One electron on the bare nuclei of nitric acid

The 5 nuclei of HNO₃ are fixed by this idealized Z-matrix, in bohr and degrees:
O1
N2 O1 2.3
O3 N2 2.3 O1 133
O4 N2 2.6 O1 112 O3 180
H5 O4 1.85 N2 94 O1 0
One nonrelativistic electron in ℝ³ has H = −½Δ − Σ Zᵢ/rᵢ in atomic units. We enclose the deepest levels of this ion, HNO₃³¹⁺.

Bounds are rounded outwards (lower ones down, upper ones up). Percentages come from the printed numbers.

Near a nucleus Z, the other 4 attract by Φ + U₁ + U₂ + …, where the multipole Uₗ has the angular mean square (Mₗrˡ)²/(2l+1), so M₁ is the field. Its 1s level should be near e = −Z²/2 − Φ. Distances are shown rounded, but all sums use them unrounded.
O1: Φ = 7/2.3 + 8/4.22 + 8/4.07 + 1/3.60 ≈ 7.185, so e ≈ −39.185. The fields, 1.3 from N2, 0.48 from O4, 0.45 from O3 and 0.077 from H5, combine to M₁ = 2.17; M₂ = 0.713 and M₃ = 0.266.
N2: Φ = 2×8/2.3 + 8/2.6 + 1/3.29 ≈ 10.337, so e ≈ −34.837. The fields, 1.5 from O1, 1.5 from O3, 1.2 from O4 and 0.092 from H5, combine to M₁ = 0.099; M₂ = 0.975 and M₃ = 0.563.
O3: Φ = 8/4.22 + 7/2.3 + 8/4.14 + 1/5.40 ≈ 7.059, so e ≈ −39.059. The fields, 1.3 from N2, 0.47 from O4, 0.45 from O1 and 0.034 from H5, combine to M₁ = 2.15; M₂ = 0.722 and M₃ = 0.270.
O4: Φ = 8/4.07 + 7/2.6 + 8/4.14 + 1/1.85 ≈ 7.135, so e ≈ −39.135. The fields, 1.0 from N2, 0.48 from O1, 0.47 from O3 and 0.29 from H5, combine to M₁ = 1.86; M₂ = 0.498 and M₃ = 0.198.

Cutting space into disjoint balls and their exterior, with Neumann conditions, lowers every level. For a nucleus alone in a ball of radius d, the slopes of hydrogen's regular s and p solutions at Zd give floors, in units of Z²: O (d = 0.7) has its first two levels above −0.503×64 and −0.181×64; N (d = 0.8) has its first two levels above −0.503×49 and −0.181×49; H (d = 0.5) has no level under −3.056. In N2's ball the others attract by at most Σ Z/(distance − 0.8) ≈ 2×8/1.5 + 8/1.8 + 1/2.49, which rounds up to 15.6. The exterior's potential is harmonic, so it is lowest on some ball's surface. For each ball, here are that attraction, the floors under its first two levels, and the floor under the potential on its surface.
ball | others | first | second | surface
O1 | 9.4 | −41.6 | −21.0 | −20.9
N2 | 15.6 | −40.3 | −24.5 | −24.4
O3 | 9.2 | −41.4 | −20.8 | −20.7
O4 | 9.3 | −41.5 | −20.9 | −20.8
H5 | 12.7 | −15.8 | – | −14.7
So at most 4 levels lie under ρ = −24.5, set by N2's second level, and the ground energy is at least −41.6, against −512 for the united atom.

With that count, Temple's lower bound lies about σ²/(−24.5 − e) under the energy of a trial function with variance σ². A plain 1s has σ² ≈ M₁²/Z² + 9M₂²/2Z⁴ + 45M₃²/Z⁶. The factor 1 + Σ Uₗ(1/(lZ²) + r/((l+1)Z)), over l ≤ L, cancels those multipoles and gains about 9M₁²/4Z⁴ + 15M₂²/2Z⁶ + 525M₃²/8Z⁸.
O1: σ² ≈ 2.17²/64 + 0.713²/910 + 0.266²/5825 ≈ 0.074, and with every remainder bounded it is at most 0.074, costing 0.074/14.7 = 0.0050. Polarizing gains 0.0026 + 1.5×10⁻⁵ + 2.8×10⁻⁷, and leaves σ² ≤ 0.00085, 7.4×10⁻⁵, 5.6×10⁻⁵ for L = 1, 2, 3.
N2: σ² ≈ 0.099²/49 + 0.975²/534 + 0.563²/2614 ≈ 0.0021, and with every remainder bounded it is at most 0.0022, costing 0.0022/10.3 = 0.00021. Polarizing gains 9.2×10⁻⁶ + 6.1×10⁻⁵ + 3.6×10⁻⁶, and leaves σ² ≤ 0.0020, 0.00015, 8.6×10⁻⁶ for L = 1, 2, 3.
O3: σ² ≈ 2.15²/64 + 0.722²/910 + 0.270²/5825 ≈ 0.073, and with every remainder bounded it is at most 0.074, costing 0.074/14.6 = 0.0051. Polarizing gains 0.0025 + 1.5×10⁻⁵ + 2.9×10⁻⁷, and leaves σ² ≤ 0.00086, 7.4×10⁻⁵, 5.5×10⁻⁵ for L = 1, 2, 3.
O4: σ² ≈ 1.86²/64 + 0.498²/910 + 0.198²/5825 ≈ 0.054, and with every remainder bounded it is at most 0.055, costing 0.055/14.6 = 0.0038. Polarizing gains 0.0019 + 7.1×10⁻⁶ + 1.5×10⁻⁷, and leaves σ² ≤ 0.00042, 3.9×10⁻⁵, 3.0×10⁻⁵ for L = 1, 2, 3.

Lehmann's method treats the 4 functions together: if (H−λ)(H−ρ) is negative on the span of m of them, m levels lie between λ and ρ. Terms between sites are bounded by Cauchy–Schwarz. This and Ritz's upper bounds take 0.3 s of interval arithmetic. The table has each level's enclosure without polarization, its widths before rounding as L grows, and the best enclosure.
level | near | L=0 | widths at L=1, 2, 3 | best | width/Φ
1 | O1 | [−39.1903, −39.1851] | 6×10⁻⁵, 5×10⁻⁶, 3×10⁻⁶ | [−39.187780, −39.187776] | 6×10⁻⁵%
2 | O4 | [−39.1386, −39.1348] | 3×10⁻⁵, 2×10⁻⁶, 2×10⁻⁶ | [−39.136763, −39.136761] | 3×10⁻⁵%
3 | O3 | [−39.0646, −39.0594] | 6×10⁻⁵, 5×10⁻⁶, 3×10⁻⁶ | [−39.062065, −39.062061] | 6×10⁻⁵%
4 | N2 | [−34.83720, −34.83698] | 0.0002, 1×10⁻⁵, 1×10⁻⁶ | [−34.8370578, −34.8370568] | 1×10⁻⁵%

The O levels spread over at least 0.125, from O1 up to O3. To more digits O1's e is in [−39.1851719, −39.1851718], so level 1 lies between 0.00260 and 0.00261 below it. The balls' −41.6 was 6.2% too low.